The ground-state spin of Mn₁₀ as a 10-site fragment of the face-centred cubic lattice

All 10 sites are Mn³⁺ (s = 2). H = Σ J Sᵢ·Sⱼ over 21 bonds (model values, cm⁻¹):
J = 12 on 1–2, 1–3, 1–4, 1–5, 2–3, 2–4, 2–7, 3–5, 3–7, 4–5, 4–6, 4–7, 4–8, 5–7, 5–8, 5–9, 6–8, 7–8, 7–10, 8–9, 8–10
Without diagonalizing, which total spin from 0 to 20 has the least energy E(S)? M is the total Sᶻ.

Bounds are rounded outwards (lower ones down, upper ones up). Differences and the percentage come from the printed bounds.

Lieb–Mattis fails on the loop 1–2–3–1, with its 3 antiferromagnetic bonds. A best collinear state turns 2, 5, 6, 7 down and frustrates 1–3, 1–4, 2–7, 4–8, 5–7, 8–9, 8–10, for an energy −1008 + 2×336 = −336 and |M| = 4. Others tie with it at |M| = 0 and 8.

S(A) sums the spins on the sites A, and a ⊗ b → c gives the sizes of two spins and of their sum. In a coupled state Sᵢ acts as gᵢS(A) (projection theorem), with g = 1 at first. Joining A to B adds the energy K times the product S(A)·S(B), where K = Σ J gᵢgⱼ over the bonds between them:
  Align S(1,6,7) to 6: g = 1/3.
  Align S(3,4,10) to 6: g = 1/3.
  Align S(5,8) to 4: g = 1/2, inner bonds 12×4 = 48.
  S(1,6,7) with S(3,4,10), 6 ⊗ 6 → 6: product (42 − 42 − 42)/2 = −21, K = 6×12×(1/3)×(1/3) = 8, energy −168; g scales by 1/2 and 1/2.
  S(1,3,4,6,7,10) with S₂, 6 ⊗ 2 → 4: product (20 − 42 − 6)/2 = −14, K = 4×12×(1/6) = 8, energy −112; g scales by (42 − 14)/20 = 7/5 and −2/5.
  S(1,2,3,4,6,7,10) with S₉, 4 ⊗ 2 → 6: product (42 − 20 − 6)/2 = 8, K = 0, energy 0; g scales by (20 + 8)/42 = 2/3 and 1/3.
  S(1,2,3,4,6,7,9,10) with S(5,8), 6 ⊗ 4 → 2: product (6 − 42 − 20)/2 = −28, K = 8×12×(7/45)×(1/2) + 2×12×(1/3)×(1/2) = 172/15, energy −4816/15.
So min E ≤ 48 − 168 − 112 − 4816/15 = −8296/15, with S = 2. A matrix-product state certifies E(2) ≤ −586.14. Any sector with a lower bound above that is out.

Split H − 72M into solvable pieces, whose minima add up to a lower bound. M′ is a piece's own M:
  8 S₄·S₆ − 20M′ is least at 2 ⊗ 2 → 2: 8×(−3) − 20×2 = −64; likewise S₅·S₉ and S₇·S₁₀
  8 S₈·S(6,9,10) − 44M′ is least at 2 ⊗ 6 → 5: 8×(−9) − 44×5 = −292
  6 S(1,2,4)² − 36M′ is least at spin 2: 6×6 − 36×2 = −36; likewise S(1,3,5)² and S(2,3,7)²
  2 S(4,5,7)² − 4M′ is least at spin 0: 2×0 − 4×0 = 0
  2 S(4,6,8)² − 8M′ is least at spin 1: 2×2 − 8×1 = −4; likewise S(5,8,9)² and S(7,8,10)²
  4 S(4,5,7,8)² − 4M′ is least at spin 0: 4×0 − 4×0 = 0
Bonds in several pieces get their full J: 8 + 4 = 12 on 4–5, 4–6, 4–8, 6–8 (and bonds equivalent by symmetry). The pieces' fields total 2×36 = 72 on 1, 2, 3; 36 + 20 + 8 + 2×4 = 72 on 4, 5, 7; 44 + 20 + 8 = 72 on 6, 9, 10; 44 + 3×8 + 4 = 72 on 8. Subtract the squares' s(s+1) terms, 564. The sum is −3×64 − 292 − 3×36 − 3×4 − 564 = −1168, so at M = S, E(S) ≥ −1168 + 72S. That reaches −586.14 at S ≈ 8.08, and excludes S ≥ 9.

A moment bound minimizes ⟨H⟩ requiring only ⟨O†O⟩ ≥ 0 for spin polynomials O of a given degree (at degree 3, scalars and vectors on connected sites), and that S² acts as S(S+1) in the moments used. Optimality adds two facts about a sector's lowest state: ⟨[H, Sᵢ·Sⱼ×Sₖ]⟩ = 0, and ⟨[O, [H, O]]⟩ ≥ 0 for O = Σ c Sᵢ·Sⱼ. Certified bounds on E(S) (costs are for S = 2), with a dash where one wasn't run:
S | multiplets | degree 1 (12 moments, <0.1 s) ≥ | degree 2 (216, 0.1 s) ≥ | + optimality (216, 0.2 s) ≥ | + degree 3 (1629, 3 s) ≥ | trial ≤
0 | 19,845 | −719.23 | −589.89 | −587.49 | −580.32 | –
1 | 56,925 | −734.55 | −597.69 | −595.45 | −588.72 | −584.58
2 | 86,725 | −739.78 | −600.71 | −598.82 | −591.97 | −586.14
3 | 106,050 | −738.97 | −597.05 | −595.84 | −588.87 | −583.21
4 | 113,706 | −731.28 | −584.84 | – | – | –
5 | 110,529 | −715.68 | −563.49 | – | – | –
6 | 98,945 | −691.19 | −532.31 | – | – | –
7 | 82,215 | −657.00 | −490.77 | – | – | –
8 | 63,645 | −612.48 | −438.51 | – | – | –
The spins not listed are already excluded.

Degree 1 removes none; degree 2 removes S = 4 to 8; optimality removes none; degree 3 removes S = 0. E(2) is enclosed to 5.83 cm⁻¹ (0.99% of 586.14). The bounds don't decide among S = 1, 2 and 3. The trial energy for S = 1 is 1.56 cm⁻¹ above that for 2, and E(1) is enclosed to 4.14. The collinear 0, 4 and 8 are ruled out.

Uncertified mean ⟨Sᶻᵢ⟩ at M = S = 2 in the last relaxation (trial state in brackets): −0.03 (−0.01) on {1,2,3}, 0.05 (0.06) on {4,5,7}, 1.08 (1.06) on {6,9,10}, −1.31 (−1.30) on {8}. Over all sites they add up to M, apart from rounding.